Concavity in a coupling for a lattice exciton on an open chain of four sites

The bonds ⟨ij⟩ are 1–2, 2–3, 3–4. An electron hops with amplitude −t and a hole with −t′. They have energy U on the same site and V on bonded sites. Bound the lowest eigenvalue E(U) over the whole range given, and at its midpoint the ground-state mean O of dH/dU, which is the projector on sharing a site.
  (a) t = 1; t′ = 2; V = −1; −13 ≤ U ≤ −11
  (b) t = 3 on 2–3 and 2 elsewhere; t′ = 2 on 2–3 and 1 elsewhere; V = −1; −6 ≤ U ≤ −2
  (c) t = 2; t′ = 2 on 2–3 and 1 elsewhere; V = −2; −7 ≤ U ≤ −5

Bounds are rounded outwards (lower ones down, upper ones up). Percentages come from the rounded numbers as printed.

(a) Let ψ depend on the particles' sites, in the order named. No off-diagonal element is positive, so by Perron–Frobenius some ground state is nonnegative and has every symmetry. Up to the site permutation (1 4)(2 3), the amplitudes (with their weights) are ψ₁ on [1,1] (2), ψ₂ on [1,2] (2), ψ₃ on [1,3] (2), ψ₄ on [1,4] (2), ψ₅ on [2,1] (2), ψ₆ on [2,2] (2), ψ₇ on [2,3] (2), ψ₈ on [2,4] (2). The weight w counts the configurations that share an amplitude. H is symmetric for the squared norm Σ wψ², and ⟨H⟩ = Σ wψ(Hψ)/Σ wψ². On the amplitudes, H acts as
  (Hψ)₁ = Uψ₁ − 2ψ₂ − ψ₅
  (Hψ)₂ = −2ψ₁ − ψ₂ − 2ψ₃ − ψ₆
  (Hψ)₃ = −2ψ₂ − 2ψ₄ − ψ₇
  (Hψ)₄ = −2ψ₃ − ψ₈
  (Hψ)₅ = −ψ₁ − ψ₅ − 2ψ₆ − ψ₈
  (Hψ)₆ = −ψ₂ − 2ψ₅ + Uψ₆ − 3ψ₇
  (Hψ)₇ = −ψ₃ − 3ψ₆ − ψ₇ − 2ψ₈
  (Hψ)₈ = −ψ₄ − ψ₅ − 2ψ₇

For any positive ψ, the lowest level is a weighted average of the entry-by-entry ratios Hψ/ψ, as the overlap of ψ with that nonnegative ground state shows. So the least ratio is a lower bound (Barta). Barta's bound at the two ends:
  at U = −13, ψ = (21, 8, 3, 1, 10, 54, 13, 3) gives Hψ = (−299, −110, −31, −9, −142, −769, −184, −37) and E ≥ −769/54 ≥ −14.25
  at U = −11, ψ = (23, 10, 4, 1, 13, 60, 17, 4) gives Hψ = (−286, −124, −39, −12, −160, −747, −209, −48) and E ≥ −12.45
A minimum of linear functions is concave, so in between E lies above the chord through these bounds: E ≥ −2.55 + 0.9U.

The trial state (6, 2, 1, 0, 3, 15, 4, 1) gives
  E ≤ [−84 − 124 − 16 − 240 − 600 − 416 − 22 + (72 + 450)U]/(72 + 8 + 2 + 18 + 450 + 32 + 2) = (−1502 + 522U)/584,
so −13.350 ≤ E(−12) ≤ −13.29. The midpoint's ground state is a trial state at both ends, so E(midpoint ± s) ≤ E(midpoint) ± sO. Thus (−12.45 + 13.29) ≤ O ≤ (−13.29 + 14.25), or 0.840 ≤ O ≤ 0.960. Numerically (uncertified) E(−12) ≈ −13.313 and O ≈ 0.897, so the range is 13% of |O|.

(b) Now
  (Hψ)₁ = Uψ₁ − ψ₂ − 2ψ₅
  (Hψ)₂ = −ψ₁ − ψ₂ − 2ψ₃ − 2ψ₆
  (Hψ)₃ = −2ψ₂ − ψ₄ − 2ψ₇
  (Hψ)₄ = −ψ₃ − 2ψ₈
  (Hψ)₅ = −2ψ₁ − ψ₅ − ψ₆ − 3ψ₈
  (Hψ)₆ = −2ψ₂ − ψ₅ + Uψ₆ − 5ψ₇
  (Hψ)₇ = −2ψ₃ − 5ψ₆ − ψ₇ − ψ₈
  (Hψ)₈ = −2ψ₄ − 3ψ₅ − ψ₇

Barta's bound at the two ends:
  at U = −6, ψ = (11, 17, 11, 3, 12, 58, 36, 8) gives Hψ = (−107, −166, −109, −27, −116, −574, −356, −78) and E ≥ −109/11 ≥ −9.91
  at U = −2, ψ = (12, 26, 22, 8, 20, 59, 53, 17) gives Hψ = (−90, −200, −166, −56, −154, −455, −409, −129) and E ≥ −409/53 ≥ −7.72
The chord gives E ≥ −6.625 + 0.5475U.

The trial state (3, 5, 4, 1, 4, 15, 11, 3) gives
  E ≤ [−78 − 460 − 264 − 20 − 272 − 2070 − 2134 − 150 + (18 + 450)U]/(18 + 50 + 32 + 2 + 32 + 450 + 242 + 18) = (−5448 + 468U)/844,
so −8.815 ≤ E(−4) ≤ −8.67. The ends then give (−7.72 + 8.67)/2 ≤ O ≤ (−8.67 + 9.91)/2, or 0.475 ≤ O ≤ 0.620. Numerically E(−4) ≈ −8.677 and O ≈ 0.548, so the range is 26% of |O|.

(c) Now
  (Hψ)₁ = Uψ₁ − ψ₂ − 2ψ₅
  (Hψ)₂ = −ψ₁ − 2ψ₂ − 2ψ₃ − 2ψ₆
  (Hψ)₃ = −2ψ₂ − ψ₄ − 2ψ₇
  (Hψ)₄ = −ψ₃ − 2ψ₈
  (Hψ)₅ = −2ψ₁ − 2ψ₅ − ψ₆ − 2ψ₈
  (Hψ)₆ = −2ψ₂ − ψ₅ + Uψ₆ − 4ψ₇
  (Hψ)₇ = −2ψ₃ − 4ψ₆ − 2ψ₇ − ψ₈
  (Hψ)₈ = −2ψ₄ − 2ψ₅ − ψ₇

Barta's bound at the two ends:
  at U = −7, ψ = (9, 12, 7, 2, 8, 36, 20, 4) gives Hψ = (−91, −119, −66, −15, −78, −364, −202, −40) and E ≥ −91/9 ≥ −10.12
  at U = −5, ψ = (14, 22, 14, 4, 15, 54, 37, 9) gives Hψ = (−122, −194, −122, −32, −130, −477, −327, −75) and E ≥ −327/37 ≥ −8.84
The chord gives E ≥ −5.64 + 0.64U.

The trial state (3, 5, 3, 1, 3, 14, 9, 2) gives
  E ≤ [−66 − 470 − 174 − 14 − 180 − 1372 − 1476 − 68 + (18 + 392)U]/(18 + 50 + 18 + 2 + 18 + 392 + 162 + 8) = (−3820 + 410U)/668,
so −9.480 ≤ E(−6) ≤ −9.4. The ends then give (−8.84 + 9.4) ≤ O ≤ (−9.4 + 10.12), or 0.560 ≤ O ≤ 0.720. Numerically E(−6) ≈ −9.410 and O ≈ 0.629, so the range is 25% of |O|.